Combining N-representability conditions on a budget: 5 electrons in 6 orbitals of the radical [N]=[SiH2] with its N–Si bond stretched to 1.90 Å

The radical H₂NSi (SMILES [N]=[SiH2]), with its N–Si bond stretched from 1.61 to 1.90 Å. It lies in the yz plane. Bond lengths in Å: Si–H4 1.46. We keep 5 electrons in 6 localized ROHF/6-31G* orbitals of the doublet, and freeze the other 18. Filled in the mean field: 1 = σ(Si–H4), 2 = πx(N–Si). Half filled: 3 = py(N). Empty: 4 = πx*(N–Si), 5 = σ*(N–Si), 6 = σ*(Si–H4).

H = Σ h_pq E_pq + ½ Σ (pq|rs)(E_pq E_rs − δ_qr E_ps), where E_pq = a_p†a_q + b_p†b_q, and a and b annihilate up and down electrons. Our bounds are for this finite model, defined by these rounded integrals, with h_pq = h_qp, (pq|rs) = (qp|rs) = (rs|pq) and all others zero. Repulsion integrals under 5 were replaced by their mean field. All energies are in millihartree.
h11 = −1847, h22 = −1706, h33 = −1799, h44 = −1458, h55 = −1490, h66 = −1196, h13 = −18, h15 = 57, h16 = −10, h24 = −173, h35 = 15, h36 = 31, h56 = 140
(11|11) = 588, (11|22) = 223, (11|33) = 199, (11|44) = 291, (11|55) = 272, (11|66) = 499, (22|22) = 455, (22|33) = 479, (22|44) = 363, (22|55) = 418, (22|66) = 250, (33|33) = 642, (33|44) = 359, (33|55) = 465, (33|66) = 236, (44|44) = 361, (44|55) = 366, (44|66) = 300, (55|55) = 470, (55|66) = 295, (66|66) = 471
(12|12) = 5, (14|14) = 19, (15|15) = 14, (16|16) = 115, (23|23) = 23, (24|24) = 118, (25|25) = 23, (26|26) = 6, (34|34) = 11, (35|35) = 23, (36|36) = 15, (45|45) = 25, (46|46) = 18, (56|56) = 20
(11|13) = −22, (11|15) = 17, (11|16) = −74, (11|24) = −54, (11|35) = −8, (11|36) = 26, (11|56) = −17, (22|13) = 12, (22|15) = −23, (22|16) = 30, (22|24) = 117, (22|36) = −35, (22|56) = −14, (33|13) = 17, (33|15) = −28, (33|16) = 24, (33|24) = 162, (33|36) = −64, (33|56) = −19, (44|15) = −12, (44|16) = 38, (44|24) = 27, (44|36) = −14, (44|56) = −6, (55|13) = 10, (55|15) = −23, (55|16) = 38, (55|24) = 74, (55|36) = −26, (55|56) = −13, (66|13) = −15, (66|15) = 8, (66|16) = −67, (66|24) = −40, (66|36) = 21, (66|56) = −10
(12|14) = −9, (12|46) = −8, (13|16) = 12, (13|24) = 6, (14|25) = 5, (14|26) = −8, (14|45) = −8, (14|46) = 17, (15|16) = −12, (15|24) = −9, (15|56) = 11, (16|24) = −8, (16|36) = −8, (23|34) = 14, (24|36) = −32, (24|56) = −8, (25|46) = 5, (26|46) = −8, (45|46) = −7

What is the best lower bound on the energy E of the lowest doublet that we can find, if the conditions that we add to P, Q and G may cost 1200 in all? The variational 2-RDM (two-electron reduced density matrix) lower bound, or bootstrap, is a semidefinite program. Its unknowns are the one- and two-body moments (expectation values), and it minimizes ⟨H⟩ under conditions that the true state meets. The moments that it finds, the minimizer, need not be those of any state. They can be taken real, and averaged over spin rotations and the changes of orbitals' signs that leave H unchanged. For an open shell, averaging over rotations makes the program smaller but the bound weaker. We start with the sum rules ⟨N⟩ = 5, ⟨E_pq N⟩ = 5⟨E_pq⟩ and ⟨S²⟩ = ¾, and with ⟨O†O⟩ ≥ 0 for every O that removes two electrons (the P condition), adds two (Q) or moves one (G).

For orbital 1, say, n1 = E11, m1 = 2 − n1, q1 = n1 − 1, S1 is its spin, and z1, s1 and d1 project on zero, single and double occupation. A configuration lists the number of electrons in each orbital. The upper bound comes from a truncated configuration-interaction (CI) trial state, here CISD (up to two electrons moved from 221000), at −5697.943. Its main configurations, with their weights rounded down, are 221000 87.5%, 201200 7.1%, 211100 4.1%, 021002 0.62%, 111101 0.11%, 210101 0.08%. We build several such states with the help of full CI, which is affordable here, and pick one with a small error. Full CI also guides the search, by showing how much is left to gain. Numbers are computed in floating point unless they are called proved. Proved bounds are rounded outwards. Unproved energies and gains can be off by 1 in their last digit, as we round them so that they add up. Working uses the printed numbers, an expectation value given without working uses the unrounded moments, and a 0 may be a small number rounded.

P, Q and G give −5710.331, which leaves a gap of 12.388. We show a few of the moments, rounded, in units of 10⁻⁴. We mostly pick ones that differ a lot from the trial state's, or that a test below depends on.
moment | meaning | trial state | minimizer
z2 | πx(N–Si) empty | 725 | 876
m1m2 | holes in σ(Si–H4) times holes in πx(N–Si) | 23 | 507
m1n4 | holes in σ(Si–H4) times electrons in πx*(N–Si) | 27 | 497
m1n6 | holes in σ(Si–H4) times electrons in σ*(Si–H4) | 275 | 529
m2n4 | holes in πx(N–Si) times electrons in πx*(N–Si) | 3331 | 3857
S2·S3 | spin correlation of πx(N–Si) and py(N) | 27 | 182
E61² | a pair from σ(Si–H4) to σ*(Si–H4) | −1483 | −2147
Against the trial state, the minimizer changes the terms of H that move no electrons by +12.41. Among the others, it saves most on moving a pair from σ(Si–H4) to σ*(Si–H4) (−7.63), then two electrons from πx(N–Si) and py(N) to πx*(N–Si) and σ*(Si–H4) (−7.45), then a pair from πx(N–Si) to πx*(N–Si) (−4.59).

Erdahl's T1 condition is ⟨O†O + OO†⟩ ≥ 0 for any sum O of products of three annihilators. The three-body terms cancel. T2 is like T1, but for products of a creator followed by two annihilators. The negative eigenvalues of the whole T1 matrix, over spin orbitals, add up to −2709 in those units, with most weight on products of the orbitals 146 (30%), 234 (21%), 136 (7%) and 233 (7%). Those of T2 add up to −11127, led by 2†16 (8%), 4†24 (7%), 4†34 (6%) and 2†14 (5%).

To find the numbered tests, we scan thousands of simple inequalities at the minimizer, and pick a few that it breaks, favouring short ones with a large estimated gain.

(1) An odd number of electrons in σ(Si–H4), πx*(N–Si) and σ*(Si–H4) leaves a net spin. With Y = m1 − n4 − n6 + 1 and T = S1 + S4 + S6, Y + 2Tz is odd, so its square is at least 1, and averaging over rotations gives 3Y² + 4T² ≥ 3.
⟨Y²⟩ = ⟨1 + 3 m1 − n4 − n6 + 2 z1 + 2 d4 + 2 d6 − 2 m1n4 − 2 m1n6 + 2 n4n6⟩ = 10000 + 3(304) − 2048 − 277 + 2(144) + 2(874) + 2(129) − 2(497) − 2(529) + 2(189) = 9207
⟨T²⟩ = ⟨¾ s1 + ¾ s4 + ¾ s6 + 2 S1·S4 + 2 S1·S6 + 2 S4·S6⟩ = ¾(17) + ¾(301) + ¾(19) + 2(−12) + 2(3) + 2(−8) ≈ 219
⟨3Y² + 4T² − 3⟩ = 3(9207) + 4(219) − 30000 = −1503, which is impossible. The trial state gives 166.

(2) This tests the spins and occupations of σ(Si–H4), πx(N–Si) and σ*(Si–H4) with the T2 operators u = E21a6 and v = E26a1, writing (u,v) for ⟨u†v + vu†⟩.
(u,u) = ⟨m1 − ½ m1m2 − ½ m1n6 + ½ m2n6 − 2 S1·S2⟩ = 304 − ½(507) − ½(529) + ½(178) − 2(−15) = −95, which is already impossible
(v,v) = ⟨m1 − ½ m1m2 − ½ m1n6 + ½ m2n6 − 2 S2·S6⟩ = 304 − ½(507) − ½(529) + ½(178) − 2(−15) = −95, which is already impossible
(u,v) = ⟨−½ m1 + ¼ m1m2 + ¼ m1n6 − ¼ m2n6 + S1·S2 − S1·S6 + S2·S6⟩ = −½(304) + ¼(507) + ¼(529) − ¼(178) + (−15) − 3 + (−15) = 29.5
For O = u + v, (O,O) = −95 + (−95) + 2(29.5) = −131, which is impossible. The trial state gives 20.7.

(3) X = m2 − n4, or 2 less the electrons in πx(N–Si) and πx*(N–Si), takes integer values, so X² ≥ X.
⟨X⟩ = ⟨m2 − n4⟩ = 2252 − 2048 = 204
⟨X²⟩ = ⟨m2 + n4 + 2 z2 + 2 d4 − 2 m2n4⟩ = 2252 + 2048 + 2(876) + 2(874) − 2(3857) = 86
⟨½X(X − 1)⟩ = ½(86) − ½(204) = −59, which is impossible. The trial state gives 8.5.

(4) An odd number of electrons in σ(Si–H4), πx(N–Si) and σ*(Si–H4) leaves a net spin. With Y = m1 − m2 − n6 + 1 and T = S1 + S2 + S6, Y + 2Tz is odd, so 3Y² + 4T² ≥ 3.
⟨Y²⟩ = ⟨1 + 3 m1 − m2 − n6 + 2 z1 + 2 z2 + 2 d6 − 2 m1m2 − 2 m1n6 + 2 m2n6⟩ = 10000 + 3(304) − 2252 − 277 + 2(144) + 2(876) + 2(129) − 2(507) − 2(529) + 2(178) = 8965
⟨T²⟩ = ⟨¾ s1 + ¾ s2 + ¾ s6 + 2 S1·S2 + 2 S1·S6 + 2 S2·S6⟩ = ¾(17) + ¾(501) + ¾(19) + 2(−15) + 2(3) + 2(−15) ≈ 349
⟨3Y² + 4T² − 3⟩ = 3(8965) + 4(349) − 30000 = −1709, which is impossible. The trial state gives 272.

Braces limit O to some orbitals. Three sets in braces give the orbitals for each of O's three factors. Doublet or quartet limits O to that spin. We can ask that a few orbitals have a positive reduced density matrix, with only the electron numbers and spins that the other orbitals can complete. Its higher moments are new unknowns, shared with any other condition on those orbitals.
A condition's cost is its number of Lagrange multipliers: one for an equation or inequality, and r(r + 1)/2 for each spin block with r rows, which makes 2034 for P, Q and G. Its least eigenvalue is that of its matrix at the current minimizer, in the moments' units, with a row for each distinct product of operators. Its gain is the rise in the bound when we add it and solve again. A density matrix has a row for each allowed state. Higher moments are chosen to make the least eigenvalue as large as possible, even where kept conditions share them.
These are the candidates, each tried on its own. Some come from the tests. The others are of types drawn at random, with any orbitals picked from many choices for a large estimated gain, at this minimizer or at the one with another candidate added.
condition | cost | least eigenvalue | gain
(a) (1) alone | 1 | – | 0.951
(b) (3) for every choice of orbitals | 15 | – | 0.264
(c) T1 on {1,2,3,4} | 220 | −267 | 2.812
(d) density matrices of {1,2,6}, {2,3,4} and {2,3,6} | 312 | −25 | 4.086
(e) T2 on {2,4}†{1,6}{1,3,5,6} | 355 | −114 | 3.353
(f) T1 on {3,6}{1,2,4}{2,4,6} | 370 | −253 | 5.066
(g) quartet T2 on {3,4,6}†{1,3,4,6}{2,3,4,6} | 465 | −99 | 2.068
(h) doublet T1 on {1,3,4}{2,4,6}{1,2,4,6} | 561 | −268 | 5.373

Do the gains add? We try some pairs.
conditions | cost | sum of their gains | gain together
(a) and (d) | 313 | 5.037 | 4.091
(a) and (g) | 466 | 3.019 | 2.894
(a) and (h) | 562 | 6.324 | 5.373
(b) and (d) | 327 | 4.350 | 4.086
(b) and (g) | 480 | 2.332 | 2.094
(b) and (h) | 576 | 5.637 | 5.374
(c) and (g) | 685 | 4.880 | 4.172
(d) and (e) | 667 | 7.439 | 5.979
(d) and (g) | 777 | 6.154 | 4.874
(e) and (g) | 820 | 5.421 | 4.536
(f) and (g) | 835 | 7.134 | 5.665
(g) and (h) | 1026 | 7.441 | 5.980
Of these pairs, (f) and (g) overlap most, by 1.469. No pair gains much more than its parts.

These are all the combinations that fit the budget and leave no room for another candidate.
conditions | cost | sum of their gains | gain together
(a), (b), (c), (d) and (e) | 903 | 11.466 | 6.217
(a), (b), (c), (d) and (f) | 918 | 13.179 | 5.874
(a), (b), (c), (d) and (g) | 1013 | 10.181 | 5.134
(a), (b), (c), (d) and (h) | 1109 | 13.486 | 5.876
(a), (b), (c), (e) and (f) | 961 | 12.446 | 6.448
(a), (b), (c), (e) and (g) | 1056 | 9.448 | 5.994
(a), (b), (c), (e) and (h) | 1152 | 12.753 | 6.441
(a), (b), (c), (f) and (g) | 1071 | 11.161 | 5.836
(a), (b), (c), (f) and (h) | 1167 | 14.466 | 5.593
(a), (b), (d), (e) and (f) | 1053 | 13.720 | 7.068
(a), (b), (d), (e) and (g) | 1148 | 10.722 | 6.426
(a), (b), (d), (f) and (g) | 1163 | 12.435 | 6.149
(a), (b), (g) and (h) | 1042 | 8.656 | 5.997
(a), (e), (f) and (g) | 1191 | 11.438 | 6.586
We keep (a), (b), (d), (e) and (f). Adding up the separate gains would have chosen (a), (b), (c), (f) and (h), and lost 1.475.

The gap is now 5.320. What is still wrong with the minimizer?
moment | meaning | trial state | minimizer
m1 | holes in σ(Si–H4) | 165 | 289
q3 | excess electrons in py(N) | −5 | 43
m1n4 | holes in σ(Si–H4) times electrons in πx*(N–Si) | 27 | 228
q3n5 | excess electrons in py(N) times electrons in σ*(N–Si) | 0 | −35
E61² | a pair from σ(Si–H4) to σ*(Si–H4) | −1483 | −1816
Against the trial state, the minimizer changes the terms of H that move no electrons by +10.41. Among the others, it saves most on moving a pair from σ(Si–H4) to σ*(Si–H4) (−3.83), then two electrons from πx(N–Si) and py(N) to πx*(N–Si) and σ*(Si–H4) (−2.45), then an electron from πx(N–Si) to πx*(N–Si) (−2.27).

The negative eigenvalues of T1 add up to −362, led by 146 (21%), 126 (16%), 234 (7%) and 335 (6%). Those of T2 add up to −1573, led by 6†26 (6%), 6†46 (6%), 6†36 (5%) and 2†16 (4%).

(5) An odd number of electrons in σ*(N–Si) and σ*(Si–H4) leaves a net spin. With Y = 2 q3 + n5 + n6 − 1 and T = S5 + S6, Y + 2Tz is odd, so 3Y² + 4T² ≥ 3.
⟨Y²⟩ = ⟨5 − 4 q3 − n5 − n6 − 4 s3 + 2 d5 + 2 d6 + 4 q3n5 + 4 q3n6 + 2 n5n6⟩ = 50000 − 4(43) − 83 − 213 − 4(9934) + 2(24) + 2(89) + 4(−35) + 4(−11) + 2(40) = 9918
⟨T²⟩ = ⟨¾ s5 + ¾ s6 + 2 S5·S6⟩ = ¾(36) + ¾(36) + 2(−6) = 42
⟨3Y² + 4T² − 3⟩ = 3(9918) + 4(42) − 30000 = −78, which is impossible. The trial state gives 132.

T2′ extends T2 by letting each of its two squares add its own single annihilators, on any of the same orbitals, to O.
Leaving out each addition in turn would lose 0.000, 0.018, 0.766, 1.238 and 0.952. So (1) could now be dropped. For comparison, P, Q and G would leave 4.461 with all of T1 at a cost of 2695, or 2.638 with all of T2′ at a cost of 30201.

For the member of the multiplet with Sz = S, which S₊ annihilates, instead of the average over rotations, P, Q and G alone would cost 5772 and leave an energy gap of 6.657.

For the conditions that we kept, the Lagrange multipliers write H as a constant plus terms with nonnegative expectation values (a sum-of-squares certificate, too long to print). Rounding them and the trial state, checking in exact arithmetic and rounding the result outwards proves −5703.263 ≤ E ≤ −5697.942.
Evaluating the certificate in the trial state shows where the remaining gap is, rounded so as to add up: 0.764 in P, 0.751 in Q, 2.054 in G, 0.035 in (3) for every choice of orbitals, 0.648 in the density matrices of {1,2,6}, {2,3,4} and {2,3,6}, 0.564 in T2 on {2,4}†{1,6}{1,3,5,6} and 0.504 in T1 on {3,6}{1,2,4}{2,4,6}. The other condition has under 0.001. Full CI gives −5700.241, so 2.298 of the gap is the trial state's own error.